⁶⁹Ni in the p3/2–f5/2–p1/2–g9/2 shell model with a surface delta force, spin 1/2

⁶⁹Ni is modelled as 13 neutrons outside an inert ⁵⁶Ni core, in the finite basis of the orbits 1p3/2, 0f5/2, 1p1/2 and 0g9/2 at ε = 0, 0.8, 1.1 and 3.5 MeV. They interact only through the surface delta force −4πA δ(Ω₁₂), with all radial integrals set to 1 and A = 0.4 MeV. Bound E, the lowest of the 1,195 levels with spin I = 1/2 and either parity.

Bounds are rounded outwards (lower ones down, upper ones up). Gaps come from the printed numbers.

Some diagonal elements of the interaction V, in MeV:
f5/2–f5/2, J = 0, 2, 4: −1.20, −0.27, −0.11
f5/2–p1/2, J = 2, 3: −0.48, 0
f5/2–g9/2, J = 2…7: 0, −0.10, 0, −0.22, 0, −0.59
p1/2–p1/2, J = 0: −0.40
p1/2–g9/2, J = 4, 5: 0, −0.36
g9/2–g9/2, J = 0, 2, 4, 6, 8: −2.00, −0.48, −0.25, −0.15, −0.08
Between J = 0 pairs in p3/2, f5/2, p1/2, g9/2, V ≈ [−0.80, −0.98, −0.57, −1.26; −0.98, −1.20, −0.69, −1.55; −0.57, −0.69, −0.40, −0.89; −1.26, −1.55, −0.89, −2.00].

Average over all determinants of (p3/2)⁴ (f5/2)⁶ (p1/2)² (g9/2)¹. Pair counts times means of the unrounded V are 6·(−0.267) for p3/2–p3/2, 24·(−0.200) for p3/2–f5/2, 8·(−0.200) for p3/2–p1/2, 4·(−0.200) for p3/2–g9/2, 15·(−0.240) for f5/2–f5/2, 12·(−0.200) for f5/2–p1/2, 6·(−0.200) for f5/2–g9/2, 1·(−0.400) for p1/2–p1/2 and 2·(−0.200) for p1/2–g9/2. With Σε = 10.5, this centroid, taken without regard to spin, is −6.30.

H is the sum over 78 pairs of V + (ε₁ + ε₂)/12, whose lowest eigenvalues are at least −4.096 (J = 0⁺), −1.645 (J = 2⁺), −0.641 (J = 4⁺) and −0.567 (J = 3⁻). So E ≥ 78·(−4.096) ≥ −319.49. By Sasaki's bound one pair state holds at most (13 − 1)/2 = 6 pairs, so filling the multiplets gives E ≥ 6·(−4.096) + 30·(−1.645) + 42·(−0.641) ≥ −100.85.

Minimizing ⟨H⟩ over two-body density matrices that obey necessary conditions gives a lower bound. Coupled to good angular momentum, the matrix has 65 entries, with ⟨I²⟩ = 3/4. D, Q and G require ⟨O†O⟩ ≥ 0 for O = aa, a†a† and a†a, and T1 and T2 require ⟨O†O + OO†⟩ ≥ 0 for a†a†a† and a†a†a, in blocks labelled by the rank and parity of O. Where a row's optimum clearly violates a block not yet imposed, one is named.
conditions | blocks, largest size | E ≥ | gap | violated eigenvalue | time
D | 13, 6 | −189.65 | 4145% | G(1⁺): −9.4 | 20 ms
DQ | 26, 6 | −80.56 | 1665% | G(1⁺): −3.5 | 30 ms
DG | 29, 9 | −10.93 | 83% | Q(0⁺): −0.26 | 50 ms
DQG | 42, 9 | −10.15 | 65% | T2(11/2⁺): −0.039 | 70 ms
+T1 | 63, 16 | −10.11 | 64% | T2(11/2⁺): −0.025 | 0.2 s
+T2 | 88, 50 | −9.76 | 56% | – | 0.8 s
From above, diagonalization in the better parity sector (18,521 states, 2 s) gives −7.28. So −9.76 ≤ E ≤ −7.28 MeV, with the lower bound from the +T2 row, whose own certificate isn't printed. Gaps to that upper bound are shares of 4.40 MeV, the depth of V's lowest eigenvalue.

In the trial state, the DQG certificate's squares make up its gap of 2.87 MeV (G 85%, Q 15%). Of its 16 G blocks, these matter most. Listed, from unrounded values, are the lowest eigenvalue at the DQ optimum, the MeV lost if the block is dropped, its squares' value in the trial state, and the main transitions in its leading square.
block | eigenvalue | loss | value | transitions
(1⁺) | −3.50 | 1.8 | 0.65 | 35% f5/2→p3/2, 22% p3/2→f5/2, 13% f5/2→f5/2
(3⁺) | −2.40 | 0.61 | 0.76 | 25% f5/2→f5/2, 22% p1/2→f5/2, 17% f5/2→p1/2
(2⁻) | −2.27 | 0.23 | 0.03 | 90% g9/2→f5/2, 10% f5/2→g9/2
(3⁻) | −1.65 | 0.23 | 0.05 | 63% g9/2→p3/2, 29% g9/2→f5/2, 5% p3/2→g9/2
(5⁻) | −1.73 | 0.18 | 0.19 | 44% g9/2→f5/2, 31% g9/2→p1/2, 15% g9/2→p3/2
(4⁻) | −1.73 | 0.12 | 0.29 | 41% g9/2→p1/2, 28% g9/2→p3/2, 22% g9/2→f5/2
(2⁺) | −2.88 | 0.088 | 0.42 | 33% f5/2→p3/2, 21% p1/2→p3/2, 20% p3/2→f5/2

The orbits' occupations (uncertified), and the number of pairs in the fullest J = 0 state:
optimum | p3/2 | f5/2 | p1/2 | g9/2 | pairs
DQ | 2.64 | 3.00 | 1.00 | 6.36 | 21.74
DQG | 3.72 | 5.39 | 1.75 | 2.14 | 1.93
+T1 | 3.72 | 5.35 | 1.75 | 2.18 | 2.03
+T2 | 3.75 | 5.41 | 1.77 | 2.07 | 1.91
diagonalization | 3.80 | 5.53 | 1.01 | 2.66 | 1.83

The lowest level of each of these spins, with the same H, has these two lower bounds and upper bound:
I | DQG | +T2 | E ≤
1/2 | −10.15 | −9.76 | −7.28
3/2 | −10.12 | −9.70 | −6.33
5/2 | −10.05 | −9.59 | −7.03
7/2 | −9.95 | −9.42 | −4.93
9/2 | −9.81 | −9.18 | −8.03
11/2 | −9.63 | −8.87 | −4.72
13/2 | −9.40 | −8.49 | −4.84
These figures can't order I = 1/2, 3/2, 5/2, 7/2, 11/2 or 13/2 against I = 9/2.